Adding strictly correlated electrons to 5 sites of a square lattice

A finite lattice model has any number of electrons, at most one per site. The sites are A (0,0), B (0,1), C (2,0), D (3,0), E (2,1):

  A   C D
  B   E

The Coulomb pair energy 60/r is rounded to w = 60, 42, 30, 27, 20, 19 at squared distances r² = 1, 2, 4, 5, 9, 10. For 0 ≤ x ≤ 0.6 the mean occupations are ρ = A 0.9, B 0.9, C 0.2 + x, D x, E 0.4 + x. A plan is a mixture of configurations (lists of occupied sites) with these means, and V(x) is the least mean repulsion of any plan.

The pair energies are
   B  C  D  E
A 60 30 20 27
B    27 19 30
C       60 60
D          42

Lower bounds. For a potential u on the sites, let c be the least of repulsion minus summed u over the 32 configurations. Averaging over a plan gives V(x) ≥ c + Σ u_i ρ_i(x), a line of slope u_C + u_D + u_E. Each u below is optimal at the stated x, and a configuration that attains c is in brackets.
1. At x = 0, u = (90, 90, 57, 39, 57) has c = 117 − 237 = −120 (ABC) and Σuρ = 196.2 + 153x, so V ≥ 76.2 + 153x.
2. At x = 0.6, u = (137, 136, 177, 141, 159) has c = 375 − 750 = −375 (ABCDE) and Σuρ = 344.7 + 477x, so V ≥ −30.3 + 477x.
3. Lines 1 and 2 cross at x ≈ 0.33, where u = (117, 117, 117, 81, 117) has c = 234 − 468 = −234 (ABCE) and Σuρ = 280.8 + 315x, so V ≥ 46.8 + 315x.
4. Lines 1 and 3 cross at x ≈ 0.18, where u = (90, 92, 82, 64, 82) has c = 117 − 264 = −147 (ABC) and Σuρ = 213 + 228x, so V ≥ 66 + 228x.
5. Lines 2 and 3 cross at x ≈ 0.48, where u = (117, 117, 157, 121, 139) has c = 216 − 512 = −296 (ABCD) and Σuρ = 297.6 + 417x, so V ≥ 1.6 + 417x.
6. Lines 1 and 4 cross at x ≈ 0.14, where u = (90, 90, 80, 62, 80) has c = 117 − 260 = −143 (ABC) and Σuρ = 210 + 222x, so V ≥ 67 + 222x.
7. Lines 3 and 4 cross at x ≈ 0.22, where u = (107, 109, 107, 81, 107) has c = 117 − 323 = −206 (ABC) and Σuρ = 258.6 + 295x, so V ≥ 52.6 + 295x.
8. Lines 3 and 5 cross at x ≈ 0.44, where u = (117, 117, 135, 99, 117) has c = 216 − 468 = −252 (ABCD) and Σuρ = 284.4 + 351x, so V ≥ 32.4 + 351x.
9. Lines 2 and 5 cross at x ≈ 0.53, where u = (118, 117, 158, 122, 140) has c = 216 − 515 = −299 (ABCD) and Σuρ = 299.1 + 420x, so V ≥ 0.1 + 420x.
10. Lines 3 and 7 cross at x = 0.29, where u = (109, 109, 109, 81, 109) has c = 117 − 327 = −210 (ABC) and Σuρ = 261.6 + 299x, so V ≥ 51.6 + 299x.

Upper bounds. At both ends, and wherever the highest line changes, a plan attains it:
x = 0: 0.4 AB + 0.3 ABE + 0.1 ABC + 0.1 AE + 0.1 BC costs 0.4·60 + 0.3·117 + 0.1·117 + 0.1·27 + 0.1·27 = 76.2.
Lines 1 and 6, x = 9.2/69 = 2/15: 13/30 ABE + 7/30 ABC + 2/15 ABD + 0.1 AE + 0.1 BC costs (13/30)·117 + (7/30)·117 + (2/15)·99 + 0.1·27 + 0.1·27 = 96.6.
Lines 6 and 4, x = 1/6: 7/15 ABE + 4/15 ABC + 0.1 ADE + 0.1 BC + 1/15 ABD costs (7/15)·117 + (4/15)·117 + 0.1·89 + 0.1·27 + (1/15)·99 = 104.
Lines 4 and 7, x = 13.4/67 = 0.2: 0.4 ABC + 0.4 ABE + 0.1 ADE + 0.1 BDE costs 0.4·117 + 0.4·117 + 0.1·89 + 0.1·91 = 111.6.
Lines 7 and 10, x = 1/4 = 0.25: 0.35 ABC + 0.3 ABE + 0.15 ABDE + 0.1 ADE + 0.1 BCE costs 0.35·117 + 0.3·117 + 0.15·198 + 0.1·89 + 0.1·117 = 126.35.
Lines 10 and 3, x = 4.8/16 = 0.3: 0.3 ABC + 0.3 ABDE + 0.2 ABE + 0.1 ACE + 0.1 BCE costs 0.3·117 + 0.3·198 + 0.2·117 + 0.1·117 + 0.1·117 = 141.3.
Lines 3 and 8, x = 14.4/36 = 0.4: 0.4 ABDE + 0.2 ABC + 0.2 ABCE + 0.1 ACE + 0.1 BCE costs 0.4·198 + 0.2·117 + 0.2·234 + 0.1·117 + 0.1·117 = 172.8.
Lines 8 and 5, x = 30.8/66 = 7/15: 1/3 ABCE + 1/3 ABDE + 2/15 ABCD + 0.1 ACE + 0.1 BCE costs (1/3)·234 + (1/3)·198 + (2/15)·216 + 0.1·117 + 0.1·117 = 196.2.
Lines 5 and 9, x = 1.5/3 = 0.5: 0.4 ABCE + 0.3 ABDE + 0.1 ABCD + 0.1 ACE + 0.1 BCDE costs 0.4·234 + 0.3·198 + 0.1·216 + 0.1·117 + 0.1·238 = 210.1.
Lines 9 and 2, x = 30.4/57 = 8/15: 7/15 ABCE + 4/15 ABDE + 0.1 ACDE + 0.1 BCDE + 1/15 ABCD costs (7/15)·234 + (4/15)·198 + 0.1·239 + 0.1·238 + (1/15)·216 = 224.1.
x = 0.6: 0.4 ABCE + 0.2 ABCDE + 0.2 ABDE + 0.1 ACDE + 0.1 BCDE costs 0.4·234 + 0.2·375 + 0.2·198 + 0.1·239 + 0.1·238 = 255.9.
Mixing neighbouring plans attains it in between, so V is exact throughout. Its greatest sag below its end-to-end chord is 24.75, and relative to that the largest gap was 96% with 2 lines, 14% with 3 or 4, 6.3% with 5 to 7 and 0.65% with 8 or 9.

At a kink two potentials are optimal, so their difference stops a combination of counts n from fluctuating:
x | slope | in every optimal plan
2/15 | 153 → 222 | n(CDE) = 1
1/6 | 222 → 228 | n(BCDE) = 2
0.2 | 228 → 295 | 25n(CE) + 17n(ABD) = 59
0.25 | 295 → 299 | n(ACE) = 2
0.3 | 299 → 315 | n(ABCE) = 3
0.4 | 315 → 351 | n(CD) = 1
7/15 | 351 → 417 | n(CDE) = 2
0.5 | 417 → 420 | n(ACDE) = 3
8/15 | 420 → 477 | n(ABCDE) = 4
For any bias b between 153 and 222, V(x) − bx is least at x = 2/15. Of the slope's overall rise of 324, the kinks where the total number is sharp carry 67 at x = 0.2 (three electrons) and 57 at x = 8/15 (four electrons).